Closed-form bounds for a 16-site piece of the square lattice in the Hubbard model

The sites, with one orbital each, lie on a square grid:

 1   2   3
 4   5   6   7
     8       9  10
    11  12  13  14
            15  16

The 20 nearest-neighbour bonds are 1–2–3, 4–5–6–7, 9–10, 11–12–13–14, 15–16, 1–4, 2–5, 3–6, 5–8, 7–9, 8–11, 9–13, 10–14, 13–15 and 14–16. The Hamiltonian is H = −t Σ hᵢⱼ + U Σ nᵢ↑nᵢ↓, where hᵢⱼ = Σσ (c†ᵢσ cⱼσ + h.c.) hops along a bond. Here t = 1 and U = 2, so energies are in units of t.

We bracket E₀, the lowest energy of this finite lattice model with 16 electrons, from the bond graph and its spectrum. Working figures are rounded, while bounds come from interval arithmetic.

Bounds are rounded outwards (lower ones down, upper ones up), and working figures to the nearest. Gaps and percentages come from the printed bounds, and a percentage after “at least” is rounded down.

The graph is bipartite, with the eight sites 1, 3, 5, 7, 10, 11, 13 and 16 on one sublattice and eight on the other, so by Lieb's theorem the ground state has spin 0. Its adjacency matrix A has two zero eigenvalues, and the others are ±x, where y = x² solves y⁷ − 20y⁶ + 148y⁵ − 512y⁴ + 895y³ − 788y² + 324y − 48 = 0. So x = 2.6830, 2.5243, 1.5694, 1.4142, 1, 0.7923 and 0.5817. Dropping the repulsion gives E₀ ≥ −2Σx ≥ −21.130.

At half filling the repulsion equals Σ(nᵢ − 1)². Give each site all of its repulsion and half of each hop. Its d neighbours act as one orbital with hopping √d/2, so that star's lowest energy is 0.5 − √(0.25 + d). With 10 of degree 2, four of degree 3 and two of degree 4, E₀ ≥ −10×1.0000 − 4×1.3028 − 2×1.5616 = −18.3344.

Langer and Mattis's bound splits H − 8 by spin, into two copies of Tσ + 0.5Σsᵢ(nᵢσ − ½), where Tσ is one spin's hopping and sᵢ = 2nᵢ,−σ − 1 = ±1 is conserved. With s the diagonal matrix of those signs, each is at least −½tr√(A² + 0.25 − 0.5(As + sA)). Changing sign on one sublattice reverses only the last term, so by concavity it can be dropped:
E₀ ≥ 8 − tr√(A² + 0.25) ≈ 8 − 2(2.7292 + 2.5733 + 1.6471 + 1.5000 + 1.1180 + 0.9369 + 0.7671) − 2×0.5 = −15.5432, and the certified bound is E₀ ≥ −15.544.

For upper bounds, let the two spins fill the negative levels of −A with opposite staggered potentials ±Δ. At Δ = 0.4, with ω = √(x² + Δ²), each eigenvalue ±x contributes −x²/ω to the hopping energy and Δ/ω to the total staggered moment.

x | eigenvalues | ω | x²/ω | Δ/ω
2.6830 | 2 | 2.7127 | 2.6536 | 0.1475
2.5243 | 2 | 2.5558 | 2.4932 | 0.1565
1.5694 | 2 | 1.6196 | 1.5208 | 0.2470
1.4142 | 2 | 1.4697 | 1.3608 | 0.2722
1.0000 | 2 | 1.0770 | 0.9285 | 0.3714
0.7923 | 2 | 0.8875 | 0.7073 | 0.4507
0.5817 | 2 | 0.7060 | 0.4793 | 0.5666
0.0000 | 2 | 0.4000 | 0.0000 | 1.0000

The hopping energy is −20.2870, and the moment per site is m = 0.40149. Each site's double occupancy is (1 − mᵢ²)/4, and uneven moments only lower the total, so this spin-density wave's repulsion is at most 8(1 − m²) ≈ 6.7104, and E₀ ≤ −13.576. A self-consistent unrestricted determinant reaches −13.585, with |n↑ − n↓| = 0.47 (4, 15), 0.45 (1, 16), 0.43 (7), 0.42 (2, 14), 0.40 (3, 8, 10, 12), 0.39 (11), 0.37 (5, 13) and 0.34 (6, 9) on the sites in brackets.

A product of singlets puts the two-electron ground state on 1–4, 2–3, 5–8, 6–7, 9–10, 11–12, 13–15 and 14–16 (1 − √5 = −1.2361 each). The other 12 bonds average to zero, so E₀ ≤ −9.888.

With the unrestricted determinant, −15.544 ≤ E₀ ≤ −13.585, a gap of 14% of that state's binding energy from separate sites. A matrix-product state of bond dimension 200 reaches −14.483, so at least 45% of that gap is on the upper side. The ground state is also a trial state at any other U′, with energy E₀ + (U′ − 2)D, where D = Σ⟨nᵢ↑nᵢ↓⟩. Langer and Mattis's bound is −21.130 at U′ = 0 and −11.368 at U′ = 4.5, so (−11.368 + 14.483)/2.5 ≤ D ≤ (−14.483 + 21.130)/2. The mean double occupancy D/16 therefore lies between 0.077 and 0.208.